Relaxation rate of a facilitated spin chain with a softened constraint

In equilibrium the sites of an infinite chain independently hold 0 or 1, with probabilities 1/5 and 4/5. Site i is redrawn at rate 1 if at least one of the sets {i − 2, i + 1}, {i − 1, i + 1} and {i + 1, i + 2} holds only 1's, and at rate 1/10 otherwise. Bound the generator's gap Δ.

All bounds are rounded outwards (lower ones down, upper ones up). The percentage width comes from the printed bounds, as does the percentage after “at least”, which is rounded down.

Minus the generator is H = Σhᵢ, where hᵢ = g(1 − average over site i), and the rate g depends on the context, which is written with a dot for that site. Comparison with independent sites gives Δ ≥ 1/10.

On 2 free sites (in parentheses) between fixed ones, the nonzero blocks of H are
00(00,01,10,11)00 (and 1 more with this spectrum): [[8,−4,−4,0], [−1,5,0,−4], [−1,0,5,−4], [0,−1,−1,2]]/50, eigenvalues 0, 1/10 (×2), 1/5
00(00,01,10,11)10 (and 1 more with this spectrum): [[8,−4,−4,0], [−1,41,0,−40], [−1,0,41,−40], [0,−10,−10,20]]/50, characteristic polynomial x(50x − 41)(50x² − 69x + 10), eigenvalues 0, 0.165, 41/50, 1.22
00(00,01,10,11)11 (and 5 more with this spectrum): [[44,−40,−4,0], [−10,50,0,−40], [−1,0,41,−40], [0,−10,−10,20]]/50, characteristic polynomial x(x − 1)(50x² − 105x + 46), eigenvalues 0, (21 − √73)/20, 1, (21 + √73)/20
01(00,01,10,11)00 (and 5 more with this spectrum): [[8,−4,−4,0], [−1,41,0,−40], [−1,0,5,−4], [0,−10,−1,11]]/50, characteristic polynomial x(10x − 1)(500x² − 600x + 91), eigenvalues 0, 1/10, (30 − √445)/50, (30 + √445)/50

On 3 free sites, the slowest blocks of H are
00(000,001,010,011,100,101,110,111)00 (and 1 more with this spectrum): [[12,−4,−4,0,−4,0,0,0], [−1,9,0,−4,0,−4,0,0], [−1,0,9,−4,0,0,−4,0], [0,−1,−1,42,0,0,0,−40], [−1,0,0,0,9,−4,−4,0], [0,−1,0,0,−1,42,0,−40], [0,0,−1,0,−1,0,6,−4], [0,0,0,−10,0,−10,−1,21]]/50, characteristic polynomial x(10x − 1)(5x − 1)(1250x² − 1275x + 187)(12500x³ − 21000x² + 7405x − 687), eigenvalues 0, 1/10, 0.153, 0.178, 1/5, …
01(000,001,010,011,100,101,110,111)00 (and 3 more with this spectrum): [[12,−4,−4,0,−4,0,0,0], [−1,45,0,−40,0,−4,0,0], [−1,0,45,−4,0,0,−40,0], [0,−10,−1,51,0,0,0,−40], [−1,0,0,0,9,−4,−4,0], [0,−1,0,0,−1,42,0,−40], [0,0,−10,0,−1,0,15,−4], [0,0,0,−10,0,−10,−1,21]]/50, characteristic polynomial x(10x − 1)(10x − 11)(500x² − 600x + 91)(12500x³ − 30000x² + 18925x − 3081), eigenvalues 0, 1/10, (30 − √445)/50, 0.255, 0.645, …

A short certificate, checked exactly, is M = 0.5{h₁,h₂} + 0.5{h₂,h₃} + {h₁,h₃} + ΣᵢΣ_P aᵢ(P) g(P) Pᵢ ≥ 0, where h = Σg(P) P, with one projector P for each context:
context | g | a₁, a₂, a₃ | g − Σa
00·00 | 1/10 | −0.1, 0.01, −0.05 | 0.24
00·01 | 1/10 | −0.05, −0.05, −0.04 | 0.24
00·10 | 1/10 | −0.13, 0.06, −0.07 | 0.24
00·11 | 1 | 0.51, 0.25, 0 | 0.24
01·00, 11·00 | 1/10 | −0.17, −0.01, 0.04 | 0.24
01·01 | 1/10 | −0.7, 0.4, 0.16 | 0.24
01·10, 10·10 | 1 | 0.1, 0.3, 0.36 | 0.24
01·11 | 1 | 0.39, 0.13, 0.24 | 0.24
10·00, 10·01 | 1/10 | −0.1, 0, −0.04 | 0.24
10·11 | 1 | 0.25, 0.4, 0.11 | 0.24
11·01 | 1/10 | −0.6, 0.2, 0.26 | 0.24
11·10 | 1 | 0.2, 0.25, 0.31 | 0.24
11·11 | 1 | 0.35, 0.17, 0.24 | 0.24
The anticommutators have total weight 1 at each distance up to 2, as in H², and farther terms commute and have products ≥ 0. So the translates of M add up to at most H² − 0.24H, and Δ ≥ 0.24.

Upper bounds. A test function Σₓe^(ikx)uₓ gives Δ ≤ f/S, its Dirichlet form over its variance, per site. Below, [w] is 1 where the string w occurs and 0 elsewhere. For u = [000] at k = 0, f sums probability × rate × |change|² over one direction of each move that contributes: 00(1→0)00 4/3125 × 1/50 × 9; 00(1→0)01 16/3125 × 1/50 × 4; 00(1→0)10 16/3125 × 1/50 × 1; 00(1→0)11 64/3125 × 1/5 × 1; 10(1→0)00 16/3125 × 1/50 × 4; 10(1→0)01 64/3125 × 1/50 × 1; 1(1→0)00 16/625 × 1/50 × 1. S is the Fourier sum of the covariances at all distances, and both come from unrounded values. The best few distinct bounds from each length of string, with k the best multiple of π/2 or π/3 for each u:
u | mean | covariance at distance 0, 1, … | k | S | f | Δ ≤
[0] | 1/5 | 4/25 | 0 | 4/25 | 0.1303 | 0.815
[00] | 1/25 | 24/625, 4/625 | 0 | 32/625 | 2328/78125 | 291/500
[10] | 4/25 | 84/625, −16/625 | π | 116/625 | 354/3125 | 177/290
[000] | 1/125 | 124/15625, 24/15625, 4/15625 | 0 | 36/3125 | 482/78125 | 241/450
[100] | 4/125 | 484/15625, −16/15625, −16/15625 | π/2 | 516/15625 | 0.0244 | 0.739
[0000] | 1/625 | 0.00160, 0.000317, 24/390625, 4/390625 | 0 | 928/390625 | 2784/1953125 | 3/5
[00000] | 1/3125 | 0.000320, 0.0000639, 0.0000127, 2.46×10⁻⁶, … | 0 | 0.0004788 | 0.0003235 | 0.676
[000000] | 1/15625 | 0.0000640, 0.0000128, 2.56×10⁻⁶, 5.08×10⁻⁷, … | 0 | 0.0000959 | 0.0000724 | 0.755
Optimizing u on 2, 3, 7, 9 sites (2, 4, 64, 256 parameters, 0.5 s) gives Δ ≤ 0.558, 0.466, 0.4117, 0.4112 at k = 0.

Lower bounds. Let εₘ be the least nonzero level of m consecutive terms with the worst fixed boundary. Terms more than 2 apart commute, so their products are ≥ 0, and ‖h‖ ≤ 1. Squaring the block and adding its translates, as Knabe did, then gives Δ ≥ (mεₘ − 2²)/(m − 2), which no length below makes positive. More flexibly, a semidefinite program makes Σᵢⱼhᵢhⱼ/(m − |i − j|) − γΣhᵢ/m + Y⊗1 − 1⊗Y ≥ 0 on the block, where Y acts on the excited states of m − 1 terms, within each class of strings that they connect. Over all translates Y cancels and only distant products are missing, so H² ≥ γH and Δ ≥ γ.
m | largest matrix | εₘ ≥ | that boundary | unknowns in Y | γ | seconds
3 | 8 | 1/10 | 00…00 | 96 | 0.253 | 0.08
4 | 16 | 1/10 | 00…00 | 448 | 0.343 | 0.2
5 | 32 | 1/10 | 00…00 | 1920 | 0.400 | 2
6 | 64 | 1/10 | 00…00 | 7936 | 0.4091 | 82
7 | 128 | 0.099999 | 00…00 | – | not run | 0.2
8 | 256 | 0.099999 | 00…00 | – | not run | 0.8

What mattered at m = 5. Each version of that inequality is limited by a worst block state (uncertified), whose products at distance 0, 1, … add up to about the best γ, in units of its energy. With Y = 0 it has ≈0, ≈0, ≈0, ≈0, 100% of its energy on successive terms (averaged over degenerate states), whereas Y forces equal shares.
version | % of its energy in the leading contexts | products by distance | γ
Y = 0 | 11·00: 32, 11·01: 32, 01·00: 8, 01·01: 8, the rest: 20 | 0.1000, ≈0, ≈0, ≈0, ≈0 | 0.0999
no products beyond distance 2 | 00·00: 21, 01·00: 20, 00·10: 20, 10·01: 13, the rest: 26 | 0.179, 0.032, 0.051 | 0.262
full | 00·11: 33, 00·00: 9, 10·00: 9, 10·11: 9, the rest: 40 | 0.564, −0.176, −0.052, 0.038, 0.027 | 0.400

So 0.4091 ≤ Δ ≤ 0.4112, a width of 0.51% of the upper bound. The level ε₈ ≤ 0.100001, with ≈0, ≈0, ≈0, ≈0, ≈0, ≈0, ≈0, 100% of its energy on successive terms (averaged over its degenerate states), lies at least 75% below Δ: the ends put it inside the bulk gap.